Three charges: a moment bootstrap for the energy, and which identities to add

Particles 1, 2 and 3 move with masses 1, 10 and 0.5 and charges −1, −1 and 2, and their centre of mass is at rest. The distances of 1 and 2 from 3 are a and b, and from each other u. Throughout, ∇² stands for Σ∇ᵢ²/mᵢ and ∇f·∇g for Σ∇ᵢf·∇ᵢg/mᵢ, summed over the moving particles. E is the ground-state energy. In units with ħ = 1, in which the Coulomb energy of unit charges at unit distance is 1,
  H = −∇²/2 + V, with V = −2/a − 2/b + 1/u.
A large variational calculation gives E ≈ −1.28952 (computed), and the continuum starts at −20/21. The task is to prove a lower bound without a basis set.

The configurations are |a − b| ≤ u ≤ a + b. The cosines of the triangle's angles at 1, 2 and 3 are c₁ = (a² + u² − b²)/(2au), c₂ = (b² + u² − a²)/(2bu) and c = (a² + b² − u²)/(2ab). The lowest state is unique and has no nodes, so it is a function of a, b and u. With Δ = ∇²,
  |∇a|² = 3, |∇b|² = 21/10, |∇u|² = 11/10, ∇a·∇b = 2c, ∇a·∇u = c₁, ∇b·∇u = c₂/10, Δa = 6/a, Δb = 21/(5b), Δu = 11/(5u).

Let ψ be the lowest state, ⟨X⟩ the mean of X with weight |ψ|², and g = ∇ ln ψ. For any function f, ⟨f(H − E)⟩ = 0, which after integrating by parts reads
  ⟨f|g|²/2 + f(V − E) − Δf/4⟩ = 0.
For any vector field Y, integrating by parts gives
  ⟨Y·g + div Y/2⟩ = 0,
where div(h∇v) = ∇h·∇v + hΔv. Here Y and ∇f must stay bounded near the charges, have no jumps, and grow at most like a power, so that no boundary term is left. The bootstrap keeps a few of these identities, forgets that they come from a wave function, and allows any probability distribution of the configuration and of g that satisfies them. The bound is the lowest energy of any allowed distribution. An identity that this distribution already satisfies can't improve it alone. One that it violates may not either, if other distributions tie with it. To prove a bound, add the identities with multipliers, so that f and Y become sums, and κ multiplies the virial theorem, ⟨|g|²/2 − V′/2⟩ = 0, where V′ is the derivative of V with respect to a dilation, which multiplies each term by its degree in length. Completing the square in g gives
  ⟨f(V − E) − κV′/2 − Δf/4 + div Y/2 − |Y|²/(2(f + κ))⟩ ≤ 0, provided that f ≥ 0 and f + κ ≥ 0.
So if the function in these brackets is nowhere negative with E₀ in place of E, then (E − E₀)⟨f⟩ ≥ 0, and E ≥ E₀. “Proved” means that this was verified rigorously for all configurations by Bernstein subdivision. Proved bounds are rounded down, and the gaps and their percentages come from the bounds and E as printed. Limits are for ε → 0⁺, and a vanishing probability can still add to a mean that is large there. The distributions are rounded, so they meet even the kept identities only to within about 3% of their terms.

Each round scans a list of 29 simple identities for single additions, taking each f with its matching Y. It also looks for groups, by adding all the identities up to some degree and, if they gain, dropping the least useful in turn. It sets aside additions that gain too little, are numerically doubtful, or would bring more than 8 new identities or 20 in all. Of the rest it keeps the one with the largest estimate of ln(old gap/new gap)/(n + 1), even if another has a better bound. Here n is the number of identities added, and the gap is to the computed E. Any other additions shown are picked afterwards, and only if their bounds are worse and don't nearly tie. The tests on the distributions also come afterwards, and play no part in the choice.

Start with (1), (2) and (3):
  (1) f = 1: ⟨|g|²⟩/2 − 2⟨1/a⟩ − 2⟨1/b⟩ + ⟨1/u⟩ − E = 0.
  (2) Y = ∇a: ⟨∇a·g⟩ + 3⟨1/a⟩ = 0.
  (3) Y = ∇b: ⟨∇b·g⟩ + 21⟨1/b⟩/10 = 0.
With f = 1 and Y = 0.67∇a + 0.953∇b, E ≥ −2.91 is proved, which leaves a gap of 1.6 to the computed E.
The allowed distribution with the lowest energy is about this one (computed), which no wave function has:
  probability 1 at a = 1/ε + 2, b = 2, u = 1/ε (particle 1 far away, in line on the same side of 3), with g = −0.67∇a − 0.953∇b
  probability 1.3ε at a = ε, b = 2 + ε, u = 2 (particle 1 at 3, in line on the same side of 3), with g = −0.67∇a − 0.953∇b
  probability 1.1ε at a = 2 + ε, b = ε, u = 2 (particle 2 at 3, in line on the same side of 3), with g = −0.67∇a − 0.953∇b

Round 1. Some of the candidate identities, tested on this distribution with E = −2.91:
  (4) Y = ∇u: ⟨∇u·g⟩ + 11⟨1/u⟩/10 = 0.
    Here the left side is −0.575 + 0 ≈ −0.575.
  (5) f = b: ⟨b|g|²⟩/2 − 21⟨1/b⟩/20 − 2 − 2⟨b/a⟩ + ⟨b/u⟩ − E⟨b⟩ = 0.
    Here the left side is 5.81 − 1.68 − 2.00 − 5.20 + 0 + 5.82 ≈ 2.75.
  (6) Y = b∇a: ⟨b∇a·g⟩ + 3⟨b/a⟩ + ⟨c⟩ = 0.
    Here the left side is −7.83 + 7.80 + 1.00 ≈ 0.97.
  (7) f = a: ⟨a|g|²⟩/2 − 3⟨1/a⟩/2 − 2 − 2⟨a/b⟩ + ⟨a/u⟩ − E⟨a⟩ = 0.
    Here the left side tends to +∞.
  (8) Y = a∇b: ⟨a∇b·g⟩ + 21⟨a/b⟩/10 + ⟨c⟩ = 0.
    Here the left side tends to −∞.
  (9) The virial theorem, from ⟨[H, G]⟩ = 0 for the generator G of dilations: ⟨|g|²⟩/2 − ⟨1/a⟩ − ⟨1/b⟩ + ⟨1/u⟩/2 = 0.
    Here the left side is 2.90 − 1.30 − 1.60 + 0 ≈ 0.00.
  (10) Y = a∇a: ⟨a∇a·g⟩ + 9/2 = 0.
    Here the left side tends to −∞.
Adding identities to those kept so far would give (computed):
  (4): no gain (meaning under about 1% of what is left to gain)
  (5), (6), (7) and (8): E ≥ −1.71
  (9): no gain
  (7), (8) and (10): no gain
Keep (5), (6), (7) and (8). With f = 1 + 0.83a + 0.57b and Y = (1.1 + 0.6b)∇a + (1.24 + 1.05a)∇b, E ≥ −1.73 is proved, which leaves a gap of 0.44.
The allowed distribution with the lowest energy is about this one (computed), which no wave function has:
  probability 0.43 at a = 2.33, b = 0.75, u = 1.58 (in line on the same side of 3), with g = −0.461∇a − 1.1∇b
  probability 0.39 at a = 0.77, b = 0.84, u = 0.99 (76° apart as seen from 3), with g = −0.757∇a − 0.967∇b
  probability 0.18 at a = 0.8, b = 2.3, u = 1.5 (in line on the same side of 3), with g = −0.834∇a − 0.699∇b
  probability 0.26ε² at a = ε + ε², b = ε², u = ε (both at 3, in line on the same side of 3), with g = −1.1∇a − 1.24∇b
  probability 0.19ε² at a = ε², b = ε + ε², u = ε (both at 3, in line on the same side of 3), with g = −1.1∇a − 1.24∇b
  probability 0.087ε² at a = 1/ε, b = 1/ε² + 1/ε, u = 1/ε² (both far away, in line on the same side of 3), with g = −1.05∇a

Round 2. Some of the candidate identities, tested on this distribution with E = −1.73:
  (9) as above.
    Here the left side is 2.47 − 1.11 − 1.38 + 0.39 ≈ 0.37.
  (11) Y = a∇u: ⟨a∇u·g⟩ + 11⟨a/u⟩/10 + ⟨c₁⟩/2 = 0.
    Here the left side is −0.39 + 1.14 + 0.24 ≈ 0.99.
  (10) as above.
    Here the left side is −4.98 + 4.50 ≈ −0.48.
  (4) as above.
    Here the left side is −0.206 + 0.865 ≈ 0.659.
Adding identities to those kept so far would give (computed):
  (9): E ≥ −1.67
  (11): E ≥ −1.62
  (10): no gain
  (4): E ≥ −1.63
Keep (11). With f = 1 + 0.98a + 0.68b and Y = (1.2 + 0.7b)∇a + (1.36 + 1.1a)∇b + 0.6a∇u, E ≥ −1.63 is proved, which leaves a gap of 0.34.
The allowed distribution with the lowest energy is about this one (computed), which no wave function has:
  probability 0.39 at a = 2.04, b = 0.54, u = 1.58 (27° apart as seen from 3), with g = −0.469∇a − 1.07∇b − 0.364∇u
  probability 0.35 at a = 0.84, b = 0.76, u = 1.08 (85° apart as seen from 3), with g = −0.74∇a − 0.976∇b − 0.22∇u
  probability 0.26 at a = 0.51, b = 1.69, u = 1.18 (in line on the same side of 3), with g = −0.9∇a − 0.725∇b − 0.12∇u
  probability 0.5ε² at a = 1/ε², b = 1/ε, u = 1/ε² + 1/ε (both far away, in line on opposite sides of 3), with g = −1.12∇b − 0.612∇u
  probability 0.41ε² at a = 1/ε, b = 1/ε² + 1/ε, u = 1/ε² (both far away, in line on the same side of 3), with g = −1.03∇a

Round 3. Some of the candidate identities, tested on this distribution with E = −1.63:
  (4) as above.
    Here the left side is −0.413 + 0.870 ≈ 0.457.
  (12) Y = b∇b: ⟨b∇b·g⟩ + 63/20 = 0.
    Here the left side is −3.54 + 3.15 ≈ −0.39.
  (13) Y = u∇b: ⟨u∇b·g⟩ + 21⟨u/b⟩/10 + ⟨c₂⟩/20 = 0.
    Here the left side is −5.79 + 3.82 + 0.008 ≈ −1.96.
  (9) as above.
    Here the left side is 2.54 − 1.12 − 1.34 + 0.40 ≈ 0.48.
Adding identities to those kept so far would give (computed):
  (4): E ≥ −1.59
  (12): no gain
  (13): E ≥ −1.61
  (9): E ≥ −1.56
Keep (9). With f = 1 + 1.78a + 1.08b, Y = (2.4 + 1.1b)∇a + (2.5 + 2a)∇b + a∇u and κ = 2, E ≥ −1.58 is proved, which leaves a gap of 0.29.

Round 4. Some of the candidate identities:
  (14) Y = u∇a: ⟨u∇a·g⟩ + 3⟨u/a⟩ + ⟨c₁⟩/2 = 0.
  (15) f = a²: ⟨a²|g|²⟩/2 − 9/2 − 2⟨a²/b⟩ + ⟨a²/u⟩ − 2⟨a⟩ − E⟨a²⟩ = 0.
  (16) Y = a²∇b: ⟨a²∇b·g⟩ + 21⟨a²/b⟩/10 + 2⟨ac⟩ = 0.
  (17) f = u: ⟨u|g|²⟩/2 − 11⟨1/u⟩/20 + 1 − 2⟨u/a⟩ − 2⟨u/b⟩ − E⟨u⟩ = 0.
Adding identities to those kept so far would give (computed):
  (12): no gain
  (14): E ≥ −1.552
  (10): no gain
  (15), (16) and (17): E ≥ −1.468
  (4): E ≥ −1.554
Keep (15), (16) and (17). Leaving one of them out would give, for example (computed):
  (15) and (16) alone: E ≥ −1.543
With f = 1 + 0.45a + 0.42b + 0.4u + 0.073a², Y = (1.18 + 0.6b)∇a + (1.63 + 0.8a + 0.07a²)∇b + 0.7a∇u and κ = 0.7, E ≥ −1.471 is proved, which leaves a gap of 0.18.
The allowed distribution with the lowest energy is about this one (computed), which no wave function has:
  probability 0.4 at a = 3.17, b = 1.42, u = 2.27 (40° apart as seen from 3), with g = −0.379∇a − 0.908∇b − 0.414∇u
  probability 0.31 at a = 0.81, b = 2.62, u = 1.81 (in line on the same side of 3), with g = −0.699∇a − 0.59∇b − 0.14∇u
  probability 0.29 at a = 1.4, b = 0.48, u = 1.84 (153° apart as seen from 3), with g = −0.43∇a − 0.847∇b − 0.287∇u
  probability 0.35ε³ at a = 1/ε + ε, b = ε, u = 1/ε (particle 2 at 3, particle 1 far away, in line on the same side of 3), with g = −0.959∇b

Round 5. Some of the candidate identities, tested on this distribution with E = −1.471:
  (18) Y = b∇u: ⟨b∇u·g⟩ + 11⟨b/u⟩/10 + ⟨c₂⟩/20 = 0.
    Here the left side is −0.153 + 0.852 + 0.020 ≈ 0.719.
  (19) f = bu: ⟨bu|g|²⟩/2 − 11⟨b/u⟩/20 − 21⟨u/b⟩/20 − 2⟨bu/a⟩ + ⟨b⟩ − 2⟨u⟩ − ⟨c₂⟩/20 − E⟨bu⟩ = 0.
    Here the left side is 5.22 − 0.43 − 2.06 − 4.81 + 1.52 − 4.01 − 0.02 + 4.44 ≈ −0.15.
  (20) Y = bu∇a: ⟨bu∇a·g⟩ + 3⟨bu/a⟩ + ⟨bc₁⟩/2 + ⟨uc⟩ = 0.
    Here the left side is −8.38 + 7.21 − 0.08 + 0.78 ≈ −0.47.
  (21) Y = bu∇u: ⟨bu∇u·g⟩ + 33⟨b⟩/20 + ⟨uc₂⟩/20 = 0.
    Here the left side is −0.48 + 2.51 + 0.03 ≈ 2.06.
  (22) Y = bu∇b: ⟨bu∇b·g⟩ + 63⟨u⟩/20 + ⟨bc₂⟩/20 = 0.
    Here the left side is −7.35 + 6.31 + 0.03 ≈ −1.01.
  (4) as above.
    Here the left side is −0.393 + 0.556 ≈ 0.163.
Adding identities to those kept so far would give (computed):
  (18): E ≥ −1.446
  (19), (20), (21) and (22): E ≥ −1.422
  (4): E ≥ −1.453
Keep (19), (20), (21) and (22). Leaving one of them out would give, for example (computed):
  (19), (20) and (21) alone: E ≥ −1.443
  (19), (20) and (22) alone: no gain
With f = 1 + 0.6a − 0.14b + 0.2u + 0.084a² + 0.333bu, Y = (1.314 + 0.12b + 0.222bu)∇a + (1.36 + a + 0.08a² + 0.11bu)∇b + (0.3a + 0.3bu)∇u and κ = 1, E ≥ −1.427 is proved, which leaves a gap of 0.14.
One more round was tried, but did not end in a better proved bound.

With 16 identities, the gap is 8.5% of the first one, and 41% of the binding energy.